Glauber dynamics of a lattice gas on the square–octagon lattice

Every site of the square–octagon lattice (each site has 2 square bonds and 1 linking bond) has a particle (●) or none (○). A configuration's weight has a factor 0 per square bond with both ends occupied, 1/4 per linking bond with both ends occupied and 2/3 per particle. At rate 1 each site is redrawn given the rest. Bound the generator's least nonzero decay rate Δ, for all large periodic systems whose sides are multiples of 6 cells.

All bounds and ranges are rounded outwards (lower limits down, upper ones up). The percentage width comes from the printed bounds.

Dobrushin's bound. A one-site difference between two coupled copies heals at rate 1. It spreads to a neighbour no faster than its influence, the total variation by which it changes that neighbour's law. So Δ ≥ 1 − Σ influence. Throughout, outside neighbours are treated as independent, even if shared or adjacent, which only adds cases. A site's law, as one neighbour (the partner) changes, with one row for each value of its odds:
other neighbours | odds ●:○ without the partner | P(●) if the partner is ●, ○ | influence
square bond:
square ●, linking ● | 0:1 | 0, 0 | 0
square ○, linking ● | 1:6 | 0, 1/7 | 1/7
square ○, linking ○ | 2:3 | 0, 2/5 | 2/5
linking bond:
square ●● | 0:1 | 0, 0 | 0
square ○○ | 2:3 | 1/7, 2/5 | 9/35
Here 1 − (2·2/5 + 1·9/35) is −2/35, so it fails.

Pairs. Minus the generator is a sum H of projectors hₓ = 1 − (conditional average over site x), which commute unless adjacent, so H² ≥ H + Σ{h,h′} over bonds. Also {h,h′} ≥ −c(h + h′), with c the two sites' maximal correlation given the rest. The largest distinct values:
bond | their odds without each other | joint weights | c²
square | 2:3, 2:3 | [[0,2], [2,3]] | 4²/(2·5·2·5) = 4/25
linking | 2:3, 2:3 | [[1,6], [6,9]] | 27²/(7·15·7·15) = 81/1225
So the largest c on each bond equals the largest influence, and this gains nothing on Dobrushin.

The coefficient of h may depend on the other sites, which h leaves alone. An exact check shows {h,h′} + ah + a′h′ ≥ 0 with these a, listed by the site's odds without its partner, for partner ●, ○ (a dash where h vanishes):
square bond: 1:6 → –, 0.143; 2:3 → –, 0.401
linking bond: 2:3 → 0.673, 0.159
Over its bonds, a site's a add up to 2·0.143 + 0.673 = 0.959 amid square ○○, linking ●; 2·0.401 + 0.159 = 0.961 amid square ○○, linking ○. The largest possible sum is 0.961, so Δ ≥ 0.039.

Clusters. A semidefinite program shares the products in H² among the bonds and the connected sets of k sites, so that each set's Σb{h,h′} + Σah is ≥ 0 for every boundary. Then Δ ≥ 1 − Σa, summed over the sets that contain a site.
k | shapes | boundary cases | Δ ≥ (each a constant) | Δ ≥ (each a depends on the neighbours) | unknowns in the latter | seconds
2 | 2 | 7 | fails (≈ −0.057) | 0.0417 | 4 | 0.02
3 | 2 | 30 | 0.123 | 0.179 | 19 | 0.04
4 | 5 | 78 | 0.245 | 0.271 | 48 | 0.1
5 | 6 | 218 | 0.281 | 0.297 | 106 | 0.7
Without the positive products of non-neighbours, k = 5 gives 0.107.

Upper bound. Δ ≤ ⟨H²⟩/⟨H⟩ for any test function. Take Σεₓuₓ, with u = 1, 0 on ●, ○ and ε alternating in sign. With dₓ = hₓuₓ, the ratio is 1 + 2Σ_bonds Re(ε*ε′)⟨dd′⟩/Σ_sites |ε|²⟨d²⟩. Each average lies between its extremes over all boundary conditions of a surrounding patch:
patch | ⟨d²⟩ | ⟨dd′⟩ square | ⟨dd′⟩ linking | Δ ≤
6 sites (0.01 s) | 0.099 to 0.192 | 0.0227 to 0.0554 | 0.011 to 0.0521 | 0.707
10 sites (0.01 s) | 0.102 to 0.154 | 0.0227 to 0.0374 | 0.0129 to 0.0311 | 0.622
14 sites (0.02 s) | 0.121 to 0.154 | 0.024 to 0.0335 | 0.016 to 0.0244 | 0.585
20 sites (0.6 s) | 0.13 to 0.152 | 0.0267 to 0.0335 | 0.0173 to 0.0244 | 0.535
Per cell, the last is 1 + (−8·0.0267 − 4·0.0173)/(4·0.152). So 0.297 ≤ Δ ≤ 0.535, a width of 44% of the upper bound.